The one-dimensional soft-Coulomb model of H–He–H

Four electrons on a continuous line repel by w(r) = 1/√(r² + 1), in atomic units. Fixed nuclei of charges 1, 2 and 1 at x = −2.75, 1.25 and 2.75 attract each with v(x) = −1/√((x + 2.75)² + 1) − 2/√((x − 1.25)² + 1) − 1/√((x − 2.75)² + 1). E is the lowest singlet. Nuclear repulsion is not included.

Bounds, including those on v and orbital energies, are rounded outwards (lower ones down, upper ones up). Gaps come from the printed numbers.

Cutting the line at ±15 with Neumann conditions can only lower E, and v ≥ −0.283 outside. With one, two, three or four electrons out there, their repulsion dropped and the rest bounded as below, the energy is at least −4.858 − 0.283 = −5.141, −3.975 − 2 × 0.283 = −4.541, −2.349 − 3 × 0.283 = −3.198 or −4 × 0.283 = −1.132. So a lower bound for |x| < 15 holds on the whole line, up to −5.141.

At the nuclei, v(−2.75) = −1 − 2/√17 − 1/√31.25 = −1.664, v(1.25) = −1/√17 − 2 − 1/√3.25 = −2.797 and v(2.75) = −1/√31.25 − 2/√3.25 − 1 = −2.288. Inside the cuts, orbitals 1 to 5 have energies of at least −2.349, −1.655, −1.372, −1.057, −0.777. Dropping w gives E ≥ −2 × 2.349 − 2 × 1.655 = −8.008.

A preliminary trial state gives E ≤ −5.24. Bazley's inequality w ≥ P[P(w + c)⁻¹P]⁻¹P − c holds for any projection P and shift c > 0. If P keeps the orbital products with energy under the cutoff −5.24 + 6c, all others stay at or above −5.24, and a finite matrix gives the bound. Projected singly, the pairs in the orbitals (1,1,2,2), even or odd under exchange, would trade means for harmonic means:
pair | number | ⟨w⟩ | 1/⟨1/(w + 0.02)⟩ − 0.02
(1,1) even | 1 | 0.753 | 0.688
(1,2) odd | 3 | 0.570 − 0.098 ≈ 0.472 | 0.417
(1,2) even | 1 | 0.570 + 0.098 ≈ 0.668 | 0.566
(2,2) even | 1 | 0.539 | 0.410
First order is about −8.008 + 0.753 + 3 × 0.472 + 0.668 + 0.539 ≈ −4.632. The cutoff −5.12 keeps 179 singlets and gives −5.264. The best trial state's main configurations in the first eight orbitals have these uncertified weights.
orbitals | energy | in that matrix's lowest state | in the best trial state
(1,1,2,3) | −2 × 2.349 − 1.655 − 1.372 = −7.725 | 0.4330 | 0.4309
(1,1,2,2) | −2 × 2.349 − 2 × 1.655 = −8.008 | 0.2154 | 0.2134
(1,1,2,4) | −2 × 2.349 − 1.655 − 1.057 = −7.410 | 0.2016 | 0.1992
(1,1,3,4) | −2 × 2.349 − 1.372 − 1.057 = −7.127 | 0.0346 | 0.0354
(1,2,3,3) | −2.349 − 1.655 − 2 × 1.372 = −6.748 | 0.0149 | 0.0163
(1,1,3,5) | −2 × 2.349 − 1.372 − 0.777 = −6.847 | 0.0159 | 0.0160
(1,2,2,3) | −2.349 − 2 × 1.655 − 1.372 = −7.031 | 0.0134 | 0.0142
all others | – | 0.0712 | 0.0746

Rayleigh–Ritz with walls at ±15 gives upper bounds, and gaps are relative to w's effect, 2.76.
c | cutoff | Neumann states | lower | upper | gap | time
0.02 | −5.12 | 179 | −5.264 | −5.246 | 0.65% | 0.10 s
0.15 | −4.34 | 476 | −5.2549 | −5.2470 | 0.29% | 0.21 s
0.3 | −3.44 | 1244 | −5.2512 | −5.2477 | 0.13% | 0.84 s
So −5.2512 ≤ E ≤ −5.2477. Removing electrons in turn (the least spin is lowest, by Lieb–Mattis) leaves [H–He–H]⁺ in [−4.85632, −4.85534], costing 0.39138 to 0.39586, then [H–He–H]²⁺ in [−3.97486, −3.97485], costing 0.88048 to 0.88147, then [H–He–H]³⁺ in [−2.34881, −2.34880], costing 1.62604 to 1.62606.

Moving the three nuclei gives:
spacings | nuclear repulsion | that plus E
3, 0.5 | 2w(0.5) + 2w(3) + w(3.5) = 2.6960 | [−3.1161, −3.1091]
3.5, 1 | 2w(1) + 2w(3.5) + w(4.5) = 2.1806 | [−3.3527, −3.3463]
4, 1.5 | 2w(1.5) + 2w(4) + w(5.5) = 1.77336 | [−3.4779, −3.4743]
4.5, 2 | 2w(2) + 2w(4.5) + w(6.5) = 1.4803 | [−3.5310, −3.5235]
5.5, 3 | 2w(3) + 2w(5.5) + w(8.5) = 1.1071 | [−3.564, −3.553]
The total falls at each step outwards.